Weighted Anderson clusters for the spin-(½, 1, 1, ½, 1) Heisenberg chain of corner-sharing hexagons

Each cell n ∈ ℤ has spins aₙ, bₙ, cₙ, dₙ and fₙ of lengths ½, 1, 1, ½ and 1 (ħ = 1), and

H = Σₙ [aₙ·bₙ + aₙ·cₙ + dₙ·aₙ₊₁ + fₙ·aₙ₊₁ + bₙ·dₙ + cₙ·fₙ].

Bound the ground-state energy per cell, e, by sharing each coupling among its copies in a finite cluster, equally and then optimally.

Gaps and percentage ranges come from the printed, rounded bounds, and the ranges are rounded outwards (lower ends down, upper ends up).

If the translates of K add up to H, then e is at least K's lowest level. All bounds are verified and rounded outwards. On the consecutive sites a₁, b₁, c₁, d₁, f₁, a₂ (written a₁…a₂), equal shares give

K = a₁·b₁ + a₁·c₁ + d₁·a₂ + f₁·a₂ + b₁·d₁ + c₁·f₁.

The sectors of K begin at −5.0313 for total spin ½ (13 multiplets), −3.996 for 3/2 (17), −2.271 for 5/2 (12), 0.188 for 7/2 (5) and 3.25 for 9/2 (1). So e ≥ −5.032.

On d₁…a₃, equal shares give

K = a₂·b₂ + a₂·c₂ + (1/2) (d₁·a₂ + d₂·a₃ + f₁·a₂ + f₂·a₃) + b₂·d₂ + c₂·f₂.

The lowest sectors of K begin at −4.413 for total spin 0 (30 multiplets), −4.587 for 1 (72), −4.766 for 2 (76) and −3.777 for 3 (52). So e ≥ −4.766.

The lowest multiplet has ⟨d₁·a₂⟩ = −0.247 and ⟨d₂·a₃⟩ = −0.254; ⟨f₁·a₂⟩ = −0.49 and ⟨f₂·a₃⟩ = −0.68. To first order, moving part of a positive coupling to a copy with a higher mean raises the level. Optimizing and rounding gives

K = a₂·b₂ + a₂·c₂ + 0.55 d₁·a₂ + 0.45 d₂·a₃ + 0.65 f₁·a₂ + 0.35 f₂·a₃ + b₂·d₂ + c₂·f₂.

The lowest sectors of K begin at −4.318 for total spin 0, −4.533 for 1, −4.7513 for 2 and −3.819 for 3. So e ≥ −4.752.

Matrix-product states of bond dimension χ give e ≤ −4.066 (χ = 2), −4.455 (χ = 4), −4.592 (χ = 8), −4.620 (χ = 16), −4.625 (χ = 32) and −4.626 (χ = 48). For 9 of the 15 clusters tried, picked by their results, the table has the lower bound with equal shares, that level's total spin, and the bound with optimized shares. A gap is the distance to −4.626 as a fraction of |e| ≈ 4.626.

cluster | spins | states | equal shares | total spin | gap | optimized | gap | time
a₁…a₂ | 6 | 216 | −5.032 | ½ | 8.8% | −5.032 | 8.8% | 0.01 s
f₁…a₃ | 7 | 648 | −4.834 | 3/2 | 4.5% | −4.828 | 4.4% | 0.04 s
d₁…a₃ | 8 | 1296 | −4.766 | 2 | 3.0% | −4.752 | 2.7% | 0.08 s
a₁…c₂ | 8 | 1944 | −4.807 | 3/2 | 3.9% | −4.765 | 3.0% | 0.08 s
b₁…d₂ | 8 | 1944 | −4.839 | ½ | 4.6% | −4.839 | 4.6% | 0.06 s
c₁…f₂ | 8 | 1944 | −4.805 | ½ | 3.9% | −4.805 | 3.9% | 0.02 s
f₁…b₃ | 8 | 1944 | −4.849 | ½ | 4.8% | −4.812 | 4.0% | 0.08 s
c₁…a₃ | 9 | 3888 | −4.845 | 1 | 4.7% | −4.716 | 1.9% | 0.1 s
b₁…a₃ | 10 | 11664 | −4.876 | 0 | 5.4% | −4.707 | 1.8% | 0.4 s

So −4.707 ≤ e ≤ −4.626. The lower bound comes from the row b₁…a₃, whose shares are listed below. The cluster b₁…d₂, which cuts a₁·b₁, a₁·c₁ on the left and d₂·a₃, c₂·f₂ on the right, leaves an optimized gap of 0.213, which is 1.7 times the 0.126 of d₁…a₃, which cuts b₁·d₁, c₁·f₁ on the left and a₃·b₃, a₃·c₃ on the right. On d₁…a₃ optimizing gains 0.014. With the rest kept equal, reweighting dₙ·aₙ₊₁ alone recovers 0.3% of the unrounded gain; fₙ·aₙ₊₁ alone, 97% (separate gains need not add up).

On b₁…a₃, the rounded shares below, listed from left to right, prove e ≥ −4.707. At the optimum, some state of the lowest level gives all copies of a term one mean. The means are uncertified.

term | copies' means at equal shares | new shares | common mean at the optimum | trial state
aₙ·bₙ | −0.73 | 1 | −0.686 | −0.705
aₙ·cₙ | −0.66 | 1 | −0.541 | −0.503
dₙ·aₙ₊₁ | −0.17, −0.33 | 0.82, 0.18 | −0.233 | −0.208
fₙ·aₙ₊₁ | −0.31, −0.82 | 0.83, 0.17 | −0.537 | −0.499
bₙ·dₙ | −0.98, −0.86 | 0.39, 0.61 | −0.938 | −0.941
cₙ·fₙ | −1.93, −1.57 | 0.29, 0.71 | −1.771 | −1.770

The classical energy is −3.25, so fluctuations deepen it by 42.3 to 44.9%. Linear spin-wave theory gives −4.4289, above [−4.707, −4.626].

With coupling J on cₙ·fₙ, the cluster d₁…a₃ has these rounded best shares. The upper bounds use χ ≤ 16.

J | equal-share bound | shares of dₙ·aₙ₊₁ | fₙ·aₙ₊₁ | e ≥ | e ≤
0.25 | −3.579 | 0.6, 0.4 | 0.9, 0.1 | −3.475 | −3.381
0.5 | −3.946 | 0.5, 0.5 | 0.75, 0.25 | −3.887 | −3.766
1.5 | −5.656 | 0.54, 0.46 | 0.52, 0.48 | −5.655 | −5.526
2 | −6.584 | 0.5, 0.5 | 0.4, 0.6 | −6.581 | −6.459